Order of two Bloch levels at A in a hexagonal lattice with space group P6̄m2

A particle in the infinite continuum has H = −∇² + V, with

V = 0.1 C₁ − 0.1 C₂
C₁ = sin x − sin y − sin(x − y)
C₂ = [cos x + cos y + cos(x − y)] cos z

The coordinates are the phases bᵢ·r of the cell's reciprocal basis, so ∇² = ∂x² + ∂x∂y + ∂y² + 1.5∂z², with energies in units of ħ²b₁²/2m. Reciprocal vectors G = (h, j, l) have integer entries, and |G|² = h² + hj + j² + 1.5l².

At Bloch vector k = (0, 0, 1/2), sector A is even under (x, y, z) → (−x + y, y, z), and odd under (−x + y, −x, −z). Sector B is even under (−x + y, y, z) and (x, x − y, −z). Bound their lowest levels, E_A and E_B, and Δ = E_B − E_A.

Bounds are rounded outwards (lower ones down, upper ones up). Percentages, and bounds on Δ for this V, come from the printed numbers.

Term by term V ≥ −(0.1×3 + 0.1×3) = −0.6, and subdividing the cell proves V ≥ v = −0.41.

Sector A has symmetrized waves of kinetic energy 0.375, 1.375, 1.375, …, of which nine are needed.

function | kinetic energy t | mean square
f₁ = sin(z/2) | 0.375 | 1/2
f₂ = [sin x − sin y − sin(x − y)] sin(z/2) | 1.375 | 3/4
f₃ = [cos x + cos y + cos(x − y)] sin(z/2) | 1.375 | 3/4
f₄ = [cos(2x − y) + cos(x − 2y) + cos(x + y)] sin(z/2) | 3.375 | 3/4
f₅ = [sin 2x − sin 2y − sin(2x − 2y)] sin(z/2) | 4.375 | 3/4
f₆ = [cos 2x + cos 2y + cos(2x − 2y)] sin(z/2) | 4.375 | 3/4
f₇ = [sin x − sin y − sin(x − y)] sin(3z/2) | 4.375 | 3/4
f₈ = [cos x + cos y + cos(x − y)] sin(3z/2) | 4.375 | 3/4
f₉ = [sin 2x − sin 2y − sin(2x − 2y)] sin(3z/2) | 7.375 | 3/4

C₁f₁ = f₂
C₂f₁ = −(1/2) f₃ + (1/2) f₈
Vf₁ = 0.1 f₂ + 0.05 f₃ − 0.05 f₈
C₁f₂ = (3/2) f₁ − f₃ + f₄ − (1/2) f₆
C₂f₂ = (1/2) f₂ − (1/4) f₅ − (1/2) f₇ + (1/4) f₉
Vf₂ = 0.15 f₁ − 0.05 f₂ − 0.1 f₃ + 0.1 f₄ + 0.025 f₅ − 0.05 f₆ + 0.05 f₇ − 0.025 f₉

So f₁ has energy θ = 0.375, and squared couplings (after normalization) w₂ = 0.1²×(3/2) = 0.015, w₃ = 0.05²×(3/2) = 0.00375 and w₈ = 0.05²×(3/2) = 0.00375. Orthogonal to f₁ and f₂, H ≥ t + v ≥ 1.375 − 0.41 = 0.965. So E = 0.3494 is a lower bound if the Schur complement of H − E on f₁ and f₂ is nonnegative. Each other function lowers that by at most the product of its couplings over t + v − E, which leaves 1/2 × [[a, b], [b, c]], with
a = 0.0256 − 0.00375/0.6156 − 0.00375/3.6156 ≥ 0.01847
c = 1.4634 − 0.015/0.6156 − 0.015/2.6156 − 0.0084375/3.6156 − 0.0009375/6.6156 ≥ 1.43082
|b| = |0.15 + 0.0075/0.6156| ≤ 0.16219
As a > 0 and ac ≥ b², E_A ≥ 0.3494. From above, f₁ + u f₂ has energy (0.375 + 0.3 u + 1.9875 u²)/(1 + 1.5 u²), and u = −0.1 gives E_A ≤ 0.3595.

Sector B starts at t = 0.375, 1.375, 1.375, …, of which nine are needed.

function | t | mean square
g₁ = cos(z/2) | 0.375 | 1/2
g₂ = [cos x + cos y + cos(x − y)] cos(z/2) | 1.375 | 3/4
g₃ = [sin x − sin y − sin(x − y)] cos(z/2) | 1.375 | 3/4
g₄ = [cos(2x − y) + cos(x − 2y) + cos(x + y)] cos(z/2) | 3.375 | 3/4
g₅ = [cos 2x + cos 2y + cos(2x − 2y)] cos(z/2) | 4.375 | 3/4
g₆ = [sin 2x − sin 2y − sin(2x − 2y)] cos(z/2) | 4.375 | 3/4
g₇ = [cos x + cos y + cos(x − y)] cos(3z/2) | 4.375 | 3/4
g₈ = [sin x − sin y − sin(x − y)] cos(3z/2) | 4.375 | 3/4
g₉ = [sin 2x − sin 2y − sin(2x − 2y)] cos(3z/2) | 7.375 | 3/4

C₁g₁ = g₃
C₂g₁ = (1/2) g₂ + (1/2) g₇
Vg₁ = −0.05 g₂ + 0.1 g₃ − 0.05 g₇
C₁g₃ = (3/2) g₁ − g₂ + g₄ − (1/2) g₅
C₂g₃ = −(1/2) g₃ + (1/4) g₆ − (1/2) g₈ + (1/4) g₉
Vg₃ = 0.15 g₁ − 0.1 g₂ + 0.05 g₃ + 0.1 g₄ − 0.05 g₅ − 0.025 g₆ + 0.05 g₈ − 0.025 g₉

Here θ = 0.375, and w₂ = 0.05²×(3/2) = 0.00375, w₃ = 0.1²×(3/2) = 0.015 and w₇ = 0.05²×(3/2) = 0.00375. Keeping g₁ and g₃, with E = 0.3557 below 1.375 − 0.41:
a = 0.0193 − 0.00375/0.6093 − 0.00375/3.6093 ≥ 0.0121
c = 1.60395 − 0.015/0.6093 − 0.015/2.6093 − 0.0084375/3.6093 − 0.0009375/6.6093 ≥ 1.5711
|b| = |0.15 − 0.0075/0.6093| ≤ 0.1377
As a > 0 and ac ≥ b², E_B ≥ 0.3557. From above, g₁ + u g₃ has energy (0.375 + 0.3 u + 2.1375 u²)/(1 + 1.5 u²), and u = −0.094 gives E_B ≤ 0.3610.

So far −0.0038 ≤ Δ ≤ 0.0116, which leaves the order open. Now let P project on a sector's n functions of least kinetic energy, listed above or not. Ritz's upper bound ignores the rest. Schur's lower bound keeps the couplings to them, but lowers V to −0.41 among them. Aronszajn's lowers W = V + 0.41 ≥ 0 to WP(PWP)⁻¹PW, and also bounds the second level, which Temple's inequality needs.

sector | n | Ritz (upper) | Schur | Aronszajn | Temple | (upper − best lower)/splitting | time
A | 1 | 0.375 | 0.343 | 0.345 | 0.336 | 787% | 4 ms
A | 3 | 0.3545 | 0.3533 | 0.3533 | 0.3503 | 31% | 4 ms
A | 9 | 0.3534482 | 0.3534427 | 0.3534427 | 0.3534113 | 0.14% | 5 ms
A | 21 | 0.35344307 | 0.35344301 | 0.35344301 | 0.35344239 | 0.0016% | 5 ms
B | 1 | 0.375 | 0.343 | 0.345 | 0.336 | 787% | 4 ms
B | 3 | 0.3584 | 0.3571 | 0.3571 | 0.3535 | 34% | 3 ms
B | 9 | 0.3572588 | 0.3572550 | 0.3572551 | 0.3572324 | 0.097% | 3 ms
B | 21 | 0.35725541 | 0.35725533 | 0.35725533 | 0.35725448 | 0.0021% | 4 ms

Hence 0.00381226 ≤ Δ ≤ 0.00381240, and A is lower. Among all the levels at this k (uncertified), E_A is band 1 and E_B is band 2.

First-order perturbation theory gives Δ = 0, missing the splitting. Second order gives 0.375 − 0.01875/1 − 0.00375/4 ≈ 0.3553 for A, which is provably too high, by about 49% of |Δ|. For B it gives 0.375 − 0.01875/1 − 0.00375/4 ≈ 0.3553, which is provably too low, by about 51% of |Δ|.

By Hellmann–Feynman, ⟨C⟩ is a level's slope in that term's amplitude. Every term has mean 0 in f₁ and g₁. The means in the converged states are uncertified, and the last column is proved.

term | mean in state A | in state B | Δ without the term
C₁ | −0.34 | −0.26 | [−0.000562, −0.000561]
C₂ | 0.11 | 0.08 | [−0.000001, 0.000001]

Removing C₁ reverses the order.